Combining N-representability conditions on a budget: two B–H σ bonds and two empty orbitals of [H₂B···H···CH₂CH₃]⁺ with H1 1.21 Å from B and 1.79 Å from C5

The reacting complex [H₂B···H···CH₂CH₃]⁺, with H1 1.21 Å from B and 1.79 Å from C5, in a straight line. Its heavy atoms lie in the xy plane. Bond lengths in Å: B–H4 1.16. We keep 4 electrons in 6 localized RHF/6-31G* orbitals, and freeze the other 20. Filled in the mean field: 1 = σ(H1–B), 2 = σ(B–H4). Empty: 3 = p(C5), 4 = pz(B), 5 = σ*(H1–B), 6 = σ*(B–H4).

H = Σ h_pq E_pq + ½ Σ (pq|rs)(E_pq E_rs − δ_qr E_ps), where E_pq = a_p†a_q + b_p†b_q, and a and b annihilate up and down electrons. Our bounds are for this finite model, defined by these rounded integrals, with h_pq = h_qp, (pq|rs) = (qp|rs) = (rs|pq) and all others zero. Repulsion integrals under 10 were replaced by their mean field. All energies are in millihartree.
h11 = −2039, h22 = −2037, h33 = −1079, h44 = −1588, h55 = −1301, h66 = −1207, h12 = −95, h13 = 182, h15 = 38, h16 = −46, h23 = −26, h25 = 57, h26 = −70, h35 = −138, h36 = 17, h56 = 77
(11|11) = 597, (11|22) = 311, (11|33) = 349, (11|44) = 372, (11|55) = 552, (11|66) = 325, (22|22) = 646, (22|33) = 177, (22|44) = 414, (22|55) = 381, (22|66) = 596, (33|33) = 598, (33|44) = 200, (33|55) = 290, (33|66) = 181, (44|44) = 481, (44|55) = 427, (44|66) = 413, (55|55) = 573, (55|66) = 390, (66|66) = 599
(13|13) = 62, (14|14) = 24, (15|15) = 125, (16|16) = 14, (24|24) = 35, (25|25) = 23, (26|26) = 140, (35|35) = 16, (45|45) = 30, (46|46) = 28, (56|56) = 23
(11|12) = 10, (11|13) = −90, (11|15) = 75, (11|25) = −33, (11|26) = 60, (11|35) = −35, (11|56) = −16, (22|12) = 12, (22|13) = −46, (22|15) = −62, (22|16) = 28, (22|23) = 26, (22|26) = −49, (22|35) = 17, (22|56) = −14, (33|13) = 76, (33|15) = 62, (33|23) = −24, (33|25) = −14, (33|26) = 20, (33|35) = −27, (44|12) = 14, (44|13) = −58, (44|15) = −66, (44|23) = 11, (44|26) = 72, (44|35) = 14, (55|12) = 11, (55|13) = −95, (55|15) = 34, (55|25) = −22, (55|26) = 72, (55|35) = −23, (66|13) = −50, (66|15) = −62, (66|16) = 21, (66|23) = 24, (66|26) = −65, (66|35) = 16
(12|15) = −10, (12|25) = −11, (12|26) = 10, (13|26) = −13, (14|24) = 14, (14|45) = −24, (14|46) = 12, (15|26) = −18, (15|35) = −39, (16|56) = −14, (24|45) = −15, (24|46) = 28, (25|26) = −10, (25|56) = 18, (45|46) = −13

What is the best lower bound on the energy E of the lowest singlet that we can find, if the conditions that we add to P, Q and G may cost 500 in all? The variational 2-RDM (two-electron reduced density matrix) lower bound, or bootstrap, is a semidefinite program. Its unknowns are the one- and two-body moments (expectation values), and it minimizes ⟨H⟩ under conditions that the true state meets. The moments that it finds, the minimizer, need not be those of any state. They can be taken real, and averaged over spin rotations and the changes of orbitals' signs that leave H unchanged. We start with the sum rules ⟨N⟩ = 4, ⟨E_pq N⟩ = 4⟨E_pq⟩ and ⟨S²⟩ = 0, and with ⟨O†O⟩ ≥ 0 for every O that removes two electrons (the P condition), adds two (Q) or moves one (G).

For orbital 1, say, α1 = a1†a1, β1 = b1†b1, α1′ = 1 − α1, n1 = E11, m1 = 2 − n1, S1 is its spin, and z1, s1 and d1 project on zero, single and double occupation. A configuration lists the number of electrons in each orbital. The upper bound comes from a truncated configuration-interaction (CI) trial state, here CISD (up to two electrons moved from 220000), at −5692.307. Its main configurations, with their weights rounded down, are 220000 98.2%, 200002 0.68%, 020020 0.53%, 022000 0.22%, 200200 0.09%, 110200 0.04%. We build several such states with the help of full CI, which is affordable here, and pick one with a small error. Full CI also guides the search, by showing how much is left to gain. Numbers are computed in floating point unless they are called proved. Proved bounds are rounded outwards. Unproved energies and gains can be off by 1 in their last digit, as we round them so that they add up. Working uses the printed numbers, an expectation value given without working uses the unrounded moments, and a 0 may be a small number rounded.

P, Q and G give −5693.879, which leaves a gap of 1.572. We show a few of the moments, rounded, in units of 10⁻⁴. We mostly pick ones that differ a lot from the trial state's, or that a test below depends on.
moment | meaning | trial state | minimizer
m1m2 | holes in σ(H1–B) times holes in σ(B–H4) | 11 | 162
m1n4 | holes in σ(H1–B) times electrons in pz(B) | 20 | 100
m1n5 | holes in σ(H1–B) times electrons in σ*(H1–B) | 222 | 248
m2n4 | holes in σ(B–H4) times electrons in pz(B) | 47 | 106
m2n6 | holes in σ(B–H4) times electrons in σ*(B–H4) | 283 | 305
E21² | a pair from σ(H1–B) to σ(B–H4) | 37 | 74
E62² | a pair from σ(B–H4) to σ*(B–H4) | −1641 | −1686
Against the trial state, the minimizer changes the terms of H that move no electrons by +2.97. Among the others, it saves most on moving a pair from σ(B–H4) to σ*(B–H4) (−0.63), then a pair from σ(H1–B) to σ*(H1–B) (−0.51), then a pair from σ(H1–B) to p(C5) (−0.46).
With K = n3 + n4 + n5 + n6 electrons excited, ⟨K(K − 1)⟩/⟨K⟩ would be 1 for double excitations alone. It is 0.99 in the trial state and 1.72 in the minimizer, whose excitations come in larger bunches.

Erdahl's T1 condition is ⟨O†O + OO†⟩ ≥ 0 for any sum O of products of three annihilators. The three-body terms cancel. T2 is like T1, but for products of a creator followed by two annihilators. The negative eigenvalues of the whole T1 matrix, over spin orbitals, add up to −139 in those units, with most weight on products of the orbitals 114 (24%), 224 (16%), 115 (12%) and 223 (11%). Those of T2 add up to −1590, led by 1†26 (5%), 3†14 (4%), 2†15 (4%) and 5†14 (4%).

To find the numbered tests, we scan thousands of simple inequalities at the minimizer, and pick a few that it breaks, favouring short ones with a large estimated gain.

(1) This tests the amplitude for moving a pair from σ(H1–B) to σ(B–H4) with the T2 operators u = b1†a2a6, v = b6†a2a6 and w = b2†a1a6, writing (u,v) for ⟨u†v + vu†⟩.
(u,u) = ⟨β1′α2α6 + β1α2′α6′⟩ = ⟨½ m2 − ¼ m1m2 + ¼ m1n6 − ¼ m2n6 + ⅓ S1·S2 + ⅓ S1·S6 + ⅓ S2·S6⟩ = ½(204) − ¼(162) + ¼(75) − ¼(305) + ⅓(−6) + ⅓(1) + ⅓(−4) = 1
(v,v) = ⟨α2α6β6′ + α2′α6′β6⟩ = ⟨½ n6 − d6 + ⅔ S2·S6⟩ = ½(156) − 75 + ⅔(−4) ≈ 0.3
(w,w) = ⟨α1β2′α6 + α1′β2α6′⟩ = ⟨½ m1 − ¼ m1m2 − ¼ m1n6 + ¼ m2n6 + ⅓ S1·S2 + ⅓ S1·S6 + ⅓ S2·S6⟩ = ½(198) − ¼(162) − ¼(75) + ¼(305) + ⅓(−6) + ⅓(1) + ⅓(−4) = 113
(u,v) = ⟨b6†b1α2′ − b6†b1α6⟩ = ⟨−½ E61n6 + ⅓ E61m2 − ⅙ E62E21⟩ = −½(0) + ⅓(17) − ⅙(5) ≈ 4.8
(u,w) = ⟨−a2†b2†b1a1⟩ = ⟨−½ E21²⟩ = −½(74) = −37
(v,w) = ⟨−a1†b6†b2a2⟩ = ⟨−½ E12E62⟩ = −½(3) = −1.5
For O = 4u − 2v + w, (O,O) = 16(1) + 4(0.3) + 113 − 16(4.8) + 8(−37) − 4(−1.5) ≈ −237, which is impossible. The trial state gives 207.

(2) An odd number of electrons in pz(B) and σ*(B–H4) leaves a net spin. With Y = 2 m2 − n4 − n6 − 1 and T = S4 − S6, Y + 2Tz is odd, so its square is at least 1, and averaging over rotations gives 3Y² + 4T² ≥ 3.
⟨Y²⟩ = ⟨1 + 3 n4 + 3 n6 + 8 z2 + 2 d4 + 2 d6 − 4 m2n4 − 4 m2n6 + 2 n4n6⟩ = 10000 + 3(56) + 3(156) + 8(92) + 2(28) + 2(75) − 4(106) − 4(305) + 2(21) = 9976
⟨T²⟩ = ⟨¾ s4 + ¾ s6 − 2 S4·S6⟩ = ¾(1) + ¾(6) − 2(0) = 5.25
⟨3Y² + 4T² − 3⟩ = 3(9976) + 4(5.25) − 30000 = −51, which is impossible. The trial state gives 121.

(3) This tests the amplitude for moving a pair from σ(H1–B) to p(C5) with the T1 operators u = a1b1a5, v = a2b2a5 and w = a3b3a5.
(u,u) = ⟨α1β1α5 + α1′β1′α5′⟩ = ⟨½ n5 + z1 − ½ m1n5⟩ = ½(126) + 92 − ½(248) = 31
(v,v) = ⟨α2β2α5 + α2′β2′α5′⟩ = ⟨½ n5 + z2 − ½ m2n5⟩ = ½(126) + 92 − ½(65) = 122.5
(w,w) = ⟨α3β3α5 + α3′β3′α5′⟩ = ⟨1 − n3 − ½ n5 + d3 + ½ n3n5⟩ = 10000 − 65 − ½(126) + 27 + ½(9) = 9903.5
(u,v) = ⟨a2†b2†b1a1⟩ = ⟨½ E21²⟩ = ½(74) = 37
(u,w) = ⟨a3†b3†b1a1⟩ = ⟨½ E31²⟩ = ½(−1016) = −508
(v,w) = ⟨a3†b3†b2a2⟩ = ⟨½ E32²⟩ = ½(22) = 11
For O = 20u − 6v + w, (O,O) = 400(31) + 36(122.5) + 9903.5 − 240(37) + 40(−508) − 12(11) = −2618.5, which is impossible. The trial state gives 3260.

(4) This tests the amplitude for moving a pair from σ(H1–B) to σ(B–H4) with the T2 operators u = b1†a2a6, v = b1†a1a2 and w = b2†a1a6.
(u,u) = ⟨β1′α2α6 + β1α2′α6′⟩ = ⟨½ m2 − ¼ m1m2 + ¼ m1n6 − ¼ m2n6 + ⅓ S1·S2 + ⅓ S1·S6 + ⅓ S2·S6⟩ = ½(204) − ¼(162) + ¼(75) − ¼(305) + ⅓(−6) + ⅓(1) + ⅓(−4) = 1
(v,v) = ⟨α1β1′α2 + α1′β1α2′⟩ = ⟨½ m1 − z1 + ⅔ S1·S2⟩ = ½(198) − 92 + ⅔(−6) = 3
(w,w) = ⟨α1β2′α6 + α1′β2α6′⟩ = ⟨½ m1 − ¼ m1m2 − ¼ m1n6 + ¼ m2n6 + ⅓ S1·S2 + ⅓ S1·S6 + ⅓ S2·S6⟩ = ½(198) − ¼(162) − ¼(75) + ¼(305) + ⅓(−6) + ⅓(1) + ⅓(−4) = 113
(u,v) = ⟨−a6†a1β1′ + a6†a1α2′⟩ = ⟨−½ E61m1 + ⅙ E61m2 + ⅙ E62E21⟩ = −½(−3) + ⅙(17) + ⅙(5) ≈ 5.2
(u,w) = ⟨−a2†b2†b1a1⟩ = ⟨−½ E21²⟩ = −½(74) = −37
(v,w) = ⟨−a6†b1†b2a2⟩ = ⟨−½ E12E62⟩ = −½(3) = −1.5
For O = 4u − 2v + w, (O,O) = 16(1) + 4(3) + 113 − 16(5.2) + 8(−37) − 4(−1.5) ≈ −232, which is impossible. The trial state gives 210.

T2′ extends T2 by letting each of its two squares add its own single annihilators, on any of the same orbitals, to O. Braces limit O to some orbitals. Three sets in braces give the orbitals for each of O's three factors. We can ask that a few orbitals have a positive reduced density matrix, with only the electron numbers and spins that the other orbitals can complete. Its higher moments are new unknowns, shared with any other condition on those orbitals.
A condition's cost is its number of Lagrange multipliers: one for an equation or inequality, and r(r + 1)/2 for each spin block with r rows, which makes 2034 for P, Q and G. Its least eigenvalue is that of its matrix at the current minimizer, in the moments' units, with a row for each distinct product of operators. Its gain is the rise in the bound when we add it and solve again. A density matrix has a row for each allowed state. Higher moments are chosen to make the least eigenvalue as large as possible, even where kept conditions share them.
These are the candidates, each tried on its own. Some come from the tests. The others are of types drawn at random, with any orbitals picked from many choices for a large estimated gain, at this minimizer or at the one with another candidate added.
condition | cost | least eigenvalue | gain
(a) (3) with any coefficients | 6 | −5.5 | 0.078
(b) (4) with any coefficients | 6 | −11 | 0.122
(c) T1 on {1,2,3} | 37 | 20 | 0.000
(d) density matrix of {1,2,6} | 91 | −2.5 | 0.407
(e) density matrix of {1,2,4} | 91 | −3.4 | 0.349
(f) T2 on {1,2,6}†{6}{1,2} | 99 | −12 | 0.184
(g) T2′ on {5,6}†{5}{1,2} | 146 | −3.3 | 0.050
(h) T1 on {1,2,3,5} | 220 | −8.8 | 0.181

Do the gains add? We try some pairs.
conditions | cost | sum of their gains | gain together
(a) and (d) | 97 | 0.485 | 0.413
(a) and (e) | 97 | 0.427 | 0.411
(a) and (g) | 152 | 0.128 | 0.086
(a) and (h) | 226 | 0.259 | 0.181
(b) and (d) | 97 | 0.529 | 0.407
(b) and (e) | 97 | 0.471 | 0.367
(c) and (f) | 136 | 0.184 | 0.184
(c) and (h) | 257 | 0.181 | 0.181
(d) and (h) | 311 | 0.588 | 0.481
(f) and (g) | 245 | 0.234 | 0.208
(f) and (h) | 319 | 0.365 | 0.302
(g) and (h) | 366 | 0.231 | 0.184
Of these pairs, (b) and (d) overlap most, by 0.122. No pair gains much more than its parts.

These are all the combinations that fit the budget and leave no room for another candidate.
conditions | cost | sum of their gains | gain together
(a), (b), (c), (d), (e), (f) and (g) | 476 | 1.190 | 0.615
(a), (b), (c), (d), (e) and (h) | 451 | 1.137 | 0.709
(a), (b), (c), (d), (f) and (h) | 459 | 0.972 | 0.481
(a), (b), (c), (e), (f) and (h) | 459 | 0.914 | 0.548
(a), (b), (c), (g) and (h) | 415 | 0.431 | 0.265
(a), (b), (d), (g) and (h) | 469 | 0.838 | 0.481
(a), (b), (e), (g) and (h) | 469 | 0.780 | 0.509
(a), (b), (f), (g) and (h) | 477 | 0.615 | 0.307
(a), (c), (d), (g) and (h) | 500 | 0.716 | 0.481
(a), (c), (e), (g) and (h) | 500 | 0.658 | 0.500
(b), (c), (d), (g) and (h) | 500 | 0.760 | 0.481
(b), (c), (e), (g) and (h) | 500 | 0.702 | 0.509
We keep (a), (b), (c), (d), (e) and (h). Adding up the separate gains would have chosen (a), (b), (c), (d), (e), (f) and (g), and lost 0.094.

The gap is now 0.863. What is still wrong with the minimizer? The unit is now 10⁻⁵.
moment | meaning | trial state | minimizer
m1m2 | holes in σ(H1–B) times holes in σ(B–H4) | 108 | 434
m2n3 | holes in σ(B–H4) times electrons in p(C5) | 44 | 212
m2n6 | holes in σ(B–H4) times electrons in σ*(B–H4) | 2833 | 2997
n3n6 | electrons in p(C5) times electrons in σ*(B–H4) | 30 | 152
E62² | a pair from σ(B–H4) to σ*(B–H4) | −16412 | −16775
Against the trial state, the minimizer changes the terms of H that move no electrons by +2.16. Among the others, it saves most on moving a pair from σ(B–H4) to σ*(B–H4) (−0.51), then a pair from σ(H1–B) to σ*(H1–B) (−0.39), then a pair from σ(H1–B) to p(C5) (−0.32).
⟨K(K − 1)⟩/⟨K⟩ is 1.14, against 0.99 in the trial state.

The negative eigenvalues of T1 add up to −291, led by 115 (22%), 226 (17%), 113 (15%) and 224 (11%). Those of T2 add up to −3309, led by 5†23 (4%), 1†12 (4%), 5†15 (4%) and 3†26 (4%).

(5) This tests the amplitude for moving an electron from σ(B–H4) to p(C5) with the T2 operators u = b3†a2a6, v = b2†a1a2 and w = b2†a2a6.
(u,u) = ⟨α2β3′α6 + α2′β3α6′⟩ = ⟨½ n6 + ¼ m2n3 − ¼ m2n6 − ¼ n3n6 + ⅓ S2·S3 + ⅓ S2·S6 + ⅓ S3·S6⟩ = 11
(v,v) = ⟨α1α2β2′ + α1′α2′β2⟩ = ⟨½ m2 − z2 + ⅔ S1·S2⟩ = 49
(w,w) = ⟨α2β2′α6 + α2′β2α6′⟩ = ⟨½ m2 − z2 + ⅔ S2·S6⟩ = 49
(u,v) = ⟨a6†b2†b3a1⟩ = ⟨⅙ E21E63 + ⅓ E61E23⟩ = 21
(u,w) = ⟨b3†b2α2′ − b3†b2α6⟩ = ⟨½ E32m2 − ⅓ E32n6 − ⅙ E62E36⟩ = 25
(v,w) = ⟨a6†a1α2′ − a6†a1β2′⟩ = ⟨−⅙ E61m2 + ⅓ E62E21⟩ = 3
For O = 3u − v − w, (O,O) = 9(11) + 49 + 49 − 6(21) − 6(25) + 2(3) = −73, which is impossible. The trial state gives 94.

Leaving out each addition in turn would lose 0.000, 0.000, 0.000, 0.200, 0.228 and 0.094. So T1 on {1,2,3}, for one, could now be dropped. For comparison, P, Q and G would leave 0.867 with all of T1 at a cost of 2695, or 0.346 with all of T2′ at a cost of 30201.

For the conditions that we kept, the Lagrange multipliers write H as a constant plus terms with nonnegative expectation values (a sum-of-squares certificate, too long to print). Rounding them and the trial state, checking in exact arithmetic and rounding the result outwards proves −5693.171 ≤ E ≤ −5692.307.
Evaluating the certificate in the trial state shows where the remaining gap is, rounded so as to add up: 0.230 in P, 0.093 in Q, 0.313 in G, 0.113 in the density matrix of {1,2,6}, 0.026 in the density matrix of {1,2,4} and 0.088 in T1 on {1,2,3,5}. The other conditions have under 0.001 each. Full CI gives −5692.643, so 0.336 of the gap is the trial state's own error.